Contact wells on a line

(a) A particle on the line has H = −d²/dx² − Σgᵢδ(x − xᵢ) (ħ²/2m = 1), with g = (1, −1, 2, 1, 1) at the points 0, 2, 3, 4, 5. Enclose the lowest energy E₀.
(b) As in (a), with g = (1, −1, 2, 1, 3/2).
(c) As in (a), with g = (1, −1, 2, 1, 3).

Bounds are rounded outwards (lower ones down, upper ones up). Gaps and percentages come from the rounded numbers as printed.

(a) At fixed values v on the wells, the least ∫(ψ′² + κ²ψ²) is κv·Mv. A stretch of length L adds coth κL to M's diagonal at both ends and −1/sinh κL between them, and a half-line adds 1. So E₀ ≥ −κ² exactly when κM − diag g ≥ 0, and as no off-diagonal entry is positive it is enough that κ(Mv)ᵢ ≥ gᵢvᵢ for one positive v. Rational e^κ makes M rational.

κ = ln 5 gives (coth, 1/sinh) = (13/12, 5/12) for L = 1 and (313/312, 25/312) for L = 2. With v = (1, 1, 1, 1, 1),
  (25/13) ln 5 ≥ 1, as (Mv)₁ = 625/312 − 25/312 = 25/13
  (62/39) ln 5 ≥ −1, as (Mv)₂ = −25/312 + 217/104 − 5/12 = 62/39
  (4/3) ln 5 ≥ 2, as (Mv)₃ = −5/12 + 13/6 − 5/12 = 4/3
  (4/3) ln 5 ≥ 1, as (Mv)₄ = −5/12 + 13/6 − 5/12 = 4/3
  (5/3) ln 5 ≥ 1, as (Mv)₅ = −5/12 + 25/12 = 5/3
so E₀ ≥ −ln²5 > −2.591.

κ = ln 3 gives (coth, 1/sinh) = (5/4, 3/4) for L = 1 and (41/40, 9/40) for L = 2. With v = (2, 7, 29, 19, 11),
  (99/40) ln 3 ≥ 2, as (Mv)₁ = 81/20 − 63/40 = 99/40
  −(251/40) ln 3 ≥ −7, as (Mv)₂ = −9/20 + 637/40 − 87/4 = −251/40
  53 ln 3 ≥ 58, as (Mv)₃ = −21/4 + 145/2 − 57/4 = 53
  (35/2) ln 3 ≥ 19, as (Mv)₄ = −87/4 + 95/2 − 33/4 = 35/2
  (21/2) ln 3 ≥ 11, as (Mv)₅ = −57/4 + 99/4 = 21/2
so E₀ ≥ −ln²3 > −1.207.

κ = ln(11/4) gives (coth, 1/sinh) = (137/105, 88/105) for L = 1 and (14897/14385, 3872/14385) for L = 2. Then v = (0, 1, 3, 2, 1) has Mv = (−3872/14385, −834/4795, 186/35, 28/15, 22/35), and κv·Mv = (−834/4795 + 558/35 + 56/15 + 22/35) ln(11/4) < −1 + 18 + 4 + 1 = Σgv². So E₀ ≤ −ln²(11/4) < −1.023.

So −1.207 ≤ E₀ ≤ −1.023, a gap of 15% of |E₀|. Numerically (uncertified) E₀ ≈ −1.1897. On the same scale the lower bounds −2.591 and −1.207 miss it by 118% and 1.5%, and the upper by 14%.

(b) κ = ln 5 gives (coth, 1/sinh) = (13/12, 5/12) for L = 1 and (313/312, 25/312) for L = 2. With v = (1, 1, 1, 1, 1),
  (25/13) ln 5 ≥ 1, as (Mv)₁ = 625/312 − 25/312 = 25/13
  (62/39) ln 5 ≥ −1, as (Mv)₂ = −25/312 + 217/104 − 5/12 = 62/39
  (4/3) ln 5 ≥ 2, as (Mv)₃ = −5/12 + 13/6 − 5/12 = 4/3
  (4/3) ln 5 ≥ 1, as (Mv)₄ = −5/12 + 13/6 − 5/12 = 4/3
  (5/3) ln 5 ≥ 3/2, as (Mv)₅ = −5/12 + 25/12 = 5/3
so E₀ ≥ −ln²5 > −2.591.

κ = ln(10/3) gives (coth, 1/sinh) = (109/91, 60/91) for L = 1 and (10081/9919, 1800/9919) for L = 2. With v = (1, 1, 4, 3, 3),
  (200/109) ln(10/3) ≥ 1, as (Mv)₁ = 20000/9919 − 1800/9919 = 200/109
  −(5998/9919) ln(10/3) ≥ −1, as (Mv)₂ = −1800/9919 + 21962/9919 − 240/91 = −5998/9919
  (632/91) ln(10/3) ≥ 8, as (Mv)₃ = −60/91 + 872/91 − 180/91 = 632/91
  (18/7) ln(10/3) ≥ 3, as (Mv)₄ = −240/91 + 654/91 − 180/91 = 18/7
  (60/13) ln(10/3) ≥ 9/2, as (Mv)₅ = −180/91 + 600/91 = 60/13
so E₀ ≥ −ln²(10/3) > −1.450.

κ = ln 3 gives (coth, 1/sinh) = (5/4, 3/4) for L = 1 and (41/40, 9/40) for L = 2. Then v = (0, 1, 3, 2, 2) has Mv = (−9/40, 1/40, 21/4, 5/4, 3), and κv·Mv = (1/40 + 63/4 + 5/2 + 6) ln 3 < −1 + 18 + 4 + 6 = Σgv². So E₀ ≤ −ln²3 < −1.206.

So −1.450 ≤ E₀ ≤ −1.206, a gap of 19% of |E₀|. Numerically (uncertified) E₀ ≈ −1.2683. On the same scale the lower bounds −2.591 and −1.450 miss it by 104% and 14%, and the upper by 4.9%.

(c) κ = ln 6 gives (coth, 1/sinh) = (37/35, 12/35) for L = 1 and (1297/1295, 72/1295) for L = 2. With v = (1, 1, 1, 1, 1),
  (72/37) ln 6 ≥ 1, as (Mv)₁ = 2592/1295 − 72/1295 = 72/37
  (430/259) ln 6 ≥ −1, as (Mv)₂ = −72/1295 + 2666/1295 − 12/35 = 430/259
  (10/7) ln 6 ≥ 2, as (Mv)₃ = −12/35 + 74/35 − 12/35 = 10/7
  (10/7) ln 6 ≥ 1, as (Mv)₄ = −12/35 + 74/35 − 12/35 = 10/7
  (12/7) ln 6 ≥ 3, as (Mv)₅ = −12/35 + 72/35 = 12/7
so E₀ ≥ −ln²6 > −3.22.

κ = ln 5 gives (coth, 1/sinh) = (13/12, 5/12) for L = 1 and (313/312, 25/312) for L = 2. With v = (1, 1, 1, 1, 2),
  (25/13) ln 5 ≥ 1, as (Mv)₁ = 625/312 − 25/312 = 25/13
  (62/39) ln 5 ≥ −1, as (Mv)₂ = −25/312 + 217/104 − 5/12 = 62/39
  (4/3) ln 5 ≥ 2, as (Mv)₃ = −5/12 + 13/6 − 5/12 = 4/3
  (11/12) ln 5 ≥ 1, as (Mv)₄ = −5/12 + 13/6 − 5/6 = 11/12
  (15/4) ln 5 ≥ 6, as (Mv)₅ = −5/12 + 25/6 = 15/4
so E₀ ≥ −ln²5 > −2.60.

κ = ln(9/2) gives (coth, 1/sinh) = (85/77, 36/77) for L = 1 and (6577/6545, 648/6545) for L = 2. Then v = (0, 0, 1, 1, 3) has Mv = (0, −36/77, 134/77, 26/77, 450/77), and κv·Mv = (134/77 + 26/77 + 1350/77) ln(9/2) < 2 + 1 + 27 = Σgv². So E₀ ≤ −ln²(9/2) < −2.26.

So −2.60 ≤ E₀ ≤ −2.26, a gap of 14% of |E₀|. Numerically (uncertified) E₀ ≈ −2.387. On the same scale the lower bounds −3.22 and −2.60 miss it by 35% and 8.9%, and the upper by 5.3%.